27 spin-polarized electrons in a three-dimensional parabolic dot

N = 27 spin-polarized electrons have H = Σ½(pᵢ² + rᵢ²) + ΣV(rᵢⱼ) on ℝ³, in oscillator units, with V = 10/r for each of 351 pair distances r. This is Hooke's atom with ω = 1/100 in atomic units. E is the ground-state energy.

Bounds are rounded outwards (lower ones down, upper ones up). Gaps come from the printed numbers.

Filling shells gives 1 × 1.5 + 3 × 2.5 + 6 × 3.5 + 10 × 4.5 + 7 × 5.5 = 113.5 for V = 0, of which 112 is internal. Keeping fractions x of the internal kinetic energy and y of the trap leaves 112√(xy).

Tangent: convexity in r² gives 1/r ≥ 3/(2 × 6.55) − r²/(2 × 6.55³). Over 351 pairs that uses 27 × 10/6.55³ = 0.96082 of the trap, so E ≥ 1.5 + 112√0.03918 + 5265/6.55, at least 827.48.

Pairs: give them 0.8 of the kinetic energy and 0.99 of the trap, as 1.6p²/27 + 0.99r²/54 + 10/r each. Its levels are certified to be at least 2.3732 in odd states. So E ≥ 1.5 + 112√(0.2 × 0.01) + 351 × 2.3732 ≥ 839.50. Giving them everything, as Hall and Post do, yields 839.96, which is better.

Onsager: centre a countercharge 27 on the centre of mass, ρ = 0, filling a ball of radius 6.55. Its potential is at least 40.5(1 − ρ²/128.7075)/6.55, and its self-energy is 437.4/6.55. Spreading each electron in a ball of radius 6.55/∛27 costs at most 0.9∛27/6.55. As field energy is positive, ΣV + 0.960815 × ½Σρᵢ² ≥ 10 × (100.1679 − 11.1298) up to rounding, so E ≥ 1.5 + 112√0.039185 + 890.3810, at least 914.05.

From above, average the C(15, 7) determinants of least quanta at internal frequency Ω. By relative quanta q, with 1/r in units of √(Ω/2π):
q | pairs | ⟨1/r⟩ | product
1 | 2073/16 | 4/3 | 172.750
3 | 555/4 | 1 | 138.750
5 | 1113/16 | 5/6 | 57.969
7 | 105/8 | 35/48 | 9.570
The sum is 379.039, so the energy is 1.5 + 56(Ω + 1/Ω) + 1512.147√Ω, and Ω = 0.17 gives E ≤ 963.91.

Relative to the shift 963.91 − 113.5, the gaps are 16% for the tangent, 15% for pairs and 5.9% for Onsager, so 914.05 ≤ E ≤ 963.91.

For other N:
N | free | tangent point | tangent bound | radius | Onsager | Ω | upper
13 | 43.5 | 5.2 | 238.03 | 5.15 | 252.64 | 0.23 | 273.28
26 | 108 | 6.45 | 776.08 | 6.45 | 856.05 | 0.18 | 903.79
28 | 119 | 6.65 | 879.84 | 6.6 | 973.62 | 0.17 | 1025.56
54 | 281 | 8.2 | 2659.31 | 8.2 | 3018.10 | 0.13 | 3129.26